The order of the low levels of LiHe₂⁵⁺ (isosceles triangle with apex angle 120°, R = 0.6 bohr)

Two electrons move in the continuum around fixed nuclei: He(1) and He(2) are each a distance R from Li, at an angle of 120°, where R = 0.6. In atomic units Ĥ = h₁ + h₂ + 1/r₁₂, with h = −∇²/2 − 2/r_He(1) − 3/r_Li − 2/r_He(2). Energies omit the nuclear repulsion, 2·6/0.6 + 4/1.0392 ≈ 23.849. The point group is C2v, with He(1) at (0, 0.52, −0.13), Li at (0, 0, 0.17) and He(2) at (0, −0.52, −0.13). Levels are numbered 1¹A₁, 2¹A₁, … in each sector. How much of their order can be proved?

Bounds are rounded outwards (lower ones down, upper ones up). Gaps come from the printed numbers.

The states of h below −1.18 are counted by the eigenvalues above 1 of its Birman–Schwinger kernel. Expanding that in 1950 Sturmians, with a bound on the rest, shows that eigenvalue number 31 is at most 0.944, so there are only 30: 13×a₁ + 7×b₂ + 7×b₁ + 3×a₂. Gaussian orbitals |i⟩ approximate those, and 5×a₁ + 2×b₂ + a₂ + 2×b₁ more allow for correlation. Bounds on their residuals prove h ≥ Σ eᵢ|i⟩⟨i| − 1.18(1 − P), where P projects on all 40. These are the main ones used below, with their radius about the centre of charge, their mean inverse distance from each kind of centre (which shows where they sit) and their e:

orbital | √⟨r²⟩ | ⟨1/r_He(1)⟩ | ⟨1/r_Li⟩ | e
1a₁ | 0.503 | 1.80 | 3.16 | −11.170
1b₂ | 0.811 | 1.90 | 1.48 | −6.626
2a₁ | 0.914 | 1.33 | 1.63 | −5.370
1b₁ | 1.01 | 1.09 | 1.28 | −4.791
3a₁ | 1.3 | 0.91 | 1.22 | −4.119
4a₁ | 1.5 | 0.97 | 0.85 | −3.038
2b₂ | 1.6 | 0.81 | 0.79 | −2.825
1a₂ | 1.6 | 0.78 | 0.76 | −2.730
3b₂ | 1.9 | 0.75 | 0.70 | −2.716
5a₁ | 1.7 | 0.67 | 0.72 | −2.548
2b₁ | 1.7 | 0.67 | 0.71 | −2.545
6a₁ | 2.1 | 0.63 | 0.71 | −2.461

Without repulsion a configuration has its bare energy, the sum of its e. A state with an electron outside P is only known to lie above −11.170 − 1.18 = −12.350, a ceiling on every bound from these orbitals. Bazley's projection restores part of the repulsion: by Cauchy–Schwarz, 1/r₁₂ is at least the operator that is (Q r₁₂ Q)⁻¹ on a set Q of configurations and 0 elsewhere, so that replacement lowers every level. Here Q holds all 1600 products, and the true Ĥ in the same space gives upper bounds (150 s). Each gap is relative to the level's distance below the one-electron ion at −11.168.

level | leading configuration (uncertified) | its bare energy | lower | upper | gap
1¹A₁ | (1a₁)² 98% | −11.170 − 11.170 = −22.340 | −20.491 | −20.365 | 1.4%
1³B₂ | 1a₁ 1b₂ over 99% | −11.170 − 6.626 = −17.796 | −16.675 | −16.654 | 0.38%
1¹B₂ | 1a₁ 1b₂ 98% | −11.170 − 6.626 = −17.796 | −16.282 | −16.180 | 2.0%
1³A₁ | 1a₁ 2a₁ 99% | −11.170 − 5.370 = −16.540 | −15.468 | −15.446 | 0.51%
2¹A₁ | 1a₁ 2a₁ 96% | −11.170 − 5.370 = −16.540 | −15.189 | −15.106 | 2.1%
1³B₁ | 1a₁ 1b₁ 98% | −11.170 − 4.791 = −15.961 | −14.946 | −14.925 | 0.56%
1¹B₁ | 1a₁ 1b₁ 96% | −11.170 − 4.791 = −15.961 | −14.783 | −14.727 | 1.6%
2³A₁ | 1a₁ 3a₁ 98% | −11.170 − 4.119 = −15.289 | −14.446 | −14.431 | 0.46%
3¹A₁ | 1a₁ 3a₁ 95% | −11.170 − 4.119 = −15.289 | −14.312 | −14.256 | 1.8%
3³A₁ | 1a₁ 4a₁ 96% | −11.170 − 3.038 = −14.208 | −13.451 | −13.422 | 1.3%
4¹A₁ | 1a₁ 4a₁ 94% | −11.170 − 3.038 = −14.208 | −13.436 | −13.397 | 1.7%
2³B₂ | 1a₁ 2b₂ 51% | −11.170 − 2.825 = −13.995 | −13.324 | −13.306 | 0.84%
2¹B₂ | 1a₁ 2b₂ 81% | −11.170 − 2.825 = −13.995 | −13.297 | −13.265 | 1.5%
3³B₂ | 1a₁ 3b₂ 51% | −11.170 − 2.716 = −13.886 | −13.253 | −13.228 | 1.2%
3¹B₂ | 1a₁ 3b₂ 79% | −11.170 − 2.716 = −13.886 | −13.227 | −13.189 | 1.9%
1³A₂ | 1a₁ 1a₂ 96% | −11.170 − 2.730 = −13.900 | −13.217 | −13.192 | 1.2%
1¹A₂ | 1a₁ 1a₂ 96% | −11.170 − 2.730 = −13.900 | −13.210 | −13.181 | 1.4%
4³A₁ | 1a₁ 5a₁ 74% | −11.170 − 2.548 = −13.718 | −13.089 | −13.069 | 1.1%
2³B₁ | 1a₁ 2b₁ 96% | −11.170 − 2.545 = −13.715 | −13.080 | −13.058 | 1.2%
5¹A₁ | 1a₁ 5a₁ 95% | −11.170 − 2.548 = −13.718 | −13.076 | −13.050 | 1.4%
2¹B₁ | 1a₁ 2b₁ 95% | −11.170 − 2.545 = −13.715 | −13.074 | −13.049 | 1.3%
5³A₁ | 1a₁ 6a₁ 74% | −11.170 − 2.461 = −13.631 | −13.058 | −13.039 | 1.0%

The same calculation puts every other level at −13.020 or above, so exactly 11·1 + 11·3 = 44 states lie lower, counting each level's spin and spatial degeneracy. The proved order is 1¹A₁ < 1³B₂ < 1¹B₂ < 1³A₁ < 2¹A₁ < 1³B₁ < 1¹B₁ < 2³A₁ < 3¹A₁ < {3³A₁, 4¹A₁} < 2³B₂ < 2¹B₂ < 3³B₂ < {3¹B₂, 1³A₂, 1¹A₂} < {4³A₁, 2³B₁, 5¹A₁, 2¹B₁, 5³A₁}, with chains of overlapping enclosures in braces. Within braces, 4³A₁ lies below 5³A₁.

Separate Temple–Lehmann bounds with correlated Gaussians narrow 1¹A₁ to [−20.37252652, −20.37251842], 1³B₂ to [−16.6558570, −16.6558221] and 1¹B₂ to [−16.1889021, −16.1888505].

Where one configuration makes up at least half of both a triplet and a singlet of the same symmetry, the best of these enclosures test Hund's rule. The means are those of the pure configuration in each spin:

configuration | levels | ⟨r₁₂⟩ | ⟨1/r₁₂⟩ | singlet − triplet | lower level
1a₁ 1b₂ | 1³B₂, 1¹B₂ | 0.995, 0.768 | 1.17, 1.71 | [0.4669200, 0.4670065] | triplet
1a₁ 2a₁ | 1³A₁, 2¹A₁ | 1.04, 0.893 | 1.12, 1.55 | [0.257, 0.362] | triplet
1a₁ 1b₁ | 1³B₁, 1¹B₁ | 1.10, 0.979 | 1.07, 1.33 | [0.142, 0.219] | triplet
1a₁ 3a₁ | 2³A₁, 3¹A₁ | 1.32, 1.28 | 0.890, 1.12 | [0.119, 0.190] | triplet
1a₁ 4a₁ | 3³A₁, 4¹A₁ | 1.45, 1.45 | 0.823, 0.882 | [−0.014, 0.054] | undecided
1a₁ 2b₂ | 2³B₂, 2¹B₂ | 1.56, 1.55 | 0.762, 0.798 | [0.009, 0.059] | triplet
1a₁ 3b₂ | 3³B₂, 3¹B₂ | 1.87, 1.86 | 0.646, 0.720 | [0.001, 0.064] | triplet
1a₁ 1a₂ | 1³A₂, 1¹A₂ | 1.58, 1.58 | 0.745, 0.772 | [−0.018, 0.036] | undecided
1a₁ 5a₁ | 4³A₁, 5¹A₁ | 1.71, 1.70 | 0.690, 0.712 | [−0.007, 0.039] | undecided
1a₁ 2b₁ | 2³B₁, 2¹B₁ | 1.70, 1.69 | 0.691, 0.710 | [−0.016, 0.031] | undecided